Temple and Schur bounds for V₅ as a 5-site fragment of the triangular lattice

All 5 sites are V⁴⁺ (s = 1/2). H = Σ J Sᵢ·Sⱼ over 6 bonds (model values, cm⁻¹):
J = 120 on 1–2, 3–5, 4–5
J = 90 on 3–4
J = 80 on 2–3
J = 60 on 2–4
Bound E(S), the lowest energy of total spin S, and find the ground state's spin.

Bounds are rounded outwards (lower ones down, upper ones up), and the squared elements w and the terms of Schur's sum are rounded up. Errors and differences come from the printed numbers.

With S(…) summing spins, H is H₀ = 90 S₃·S₄ + 120 S(3,4)·S₅ + 60 S(1,3,4,5)·S₂ plus V = 60 S₁·S₂ + 20 S₂·S₃ − 60 S₂·S₅. If S(3,4), S(3,4,5) and S(1,3,4,5) have spins a, b and c, H₀ has Kambe's levels ε = −15 a(a+1) + 60 b(b+1) − 30 c(c+1) + 30 S(S+1) − 135. Piece by piece,
  20 S₂·S(1,3) ≥ −20×(1/2)×(1 + 1) = −20
  40 S₁·S₂ ≥ −40×(1/2)×(1/2 + 1) = −30
  −60 S₂·S₅ ≥ −60×(1/2)×(1/2) = −15
Pairs in several pieces get their full J: 40 + 20 = 60 on 1–2. So V ≥ −20 − 30 − 15 = −65.

By Weyl, a sector's nth level is at least its nth ε − 65; ρ is this bound for n = 2. Its first Kambe state has ⟨H⟩ = η ≥ E, where each bond of V adds J × projection factors × the dot product of the groups it joins. V's squared elements w to other states follow from 6j symbols, and only nonzero ones are listed. Temple gives E ≥ η − Σw/(ρ − η) if η < ρ. The Schur complement gives E ≥ L if L < ρ and Σ w/(ε − 65 − L) ≤ η − L.

S = 1/2, 5 multiplets: (a, b, c) = (1, 1/2, 1) at ε = −157.5, (0, 1/2, 1) at −127.5, (1, 1/2, 0) at −97.5, (0, 1/2, 0) at −67.5, …
  η = −157.5 + 60×(1/2)×(−1) + 20×(1/3)×(−1) − 60×(−1/6)×(−1) = −1225/6, between −204.167 and −204.166, and ρ = −192.5.
  To (0, 1/2, 1) at −127.5: w = 20²×1/12 < 33.34
  To (1, 1/2, 0) at −97.5: w = (3×60 − 2×20 − 60)²×1/48 < 133.4
  To (0, 1/2, 0) at −67.5: w = 20²×1/16 = 25
  To (1, 3/2, 1) at 22.5: w = (20 + 2×60)²×1/72 < 272.3
  Temple: E ≥ −204.167 − 464.04/11.666 ≥ −243.95, worse than Weyl's −222.5.
  Schur: L = −210.71 works, as 33.34/18.21 + 133.4/48.21 + 25/78.21 + 272.3/168.21 ≤ 1.831 + 2.768 + 0.32 + 1.619 = 6.538 ≤ 6.543.

S = 3/2, 4 multiplets: (a, b, c) = (1, 1/2, 1) at ε = −67.5, (0, 1/2, 1) at −37.5, (1, 3/2, 2) at −7.5, (1, 3/2, 1) at 112.5.
  η = −67.5 + 60×(1/2)×(1/2) + 20×(1/3)×(1/2) − 60×(−1/6)×(1/2) = −265/6, between −44.167 and −44.166, and ρ = −102.5.
  To (0, 1/2, 1) at −37.5: w = 20²×1/48 < 8.334
  To (1, 3/2, 2) at −7.5: w = (20 + 2×60)²×5/96 < 1021
  To (1, 3/2, 1) at 112.5: w = (20 + 2×60)²×1/288 < 68.06
  Temple fails, as η ≥ ρ.
  Schur: L = −102.84 works, as 8.334/0.34 + 1021/30.34 + 68.06/150.34 ≤ 24.512 + 33.652 + 0.453 = 58.617 ≤ 58.673.

Diagonalization certifies −207.228 ≤ E(1/2) ≤ −207.227. Errors from that upper end, relative to η − E ≈ −204.166 + 207.227 = 3.061, with Schur and Ritz keeping the lowest Kambe states exactly:
  Weyl: ≥ −222.5 (499%)
  Temple: ≥ −243.95 (1200%)
  1 state: ≥ −210.71 (114%), ≤ −204.166 (100%)
  2 states: ≥ −209.01 (58%), ≤ −204.59 (86%)
  3 states: ≥ −208.14 (30%), ≤ −205.75 (48%)
  4 states: ≥ −208.12 (29%), ≤ −205.77 (48%)
Second-order perturbation theory, −204.166 − 33.34/30 − 133.4/60 − 25/90 − 272.3/180 ≈ −209.29, is too low by 67% of η − E.

For other spins Weyl gives E(5/2) ≥ 77.5 from (1, 3/2, 2). So S = 1/2 is lowest, by between −102.84 + 207.227 = 104.387 and −44.166 + 207.228 = 163.062 cm⁻¹.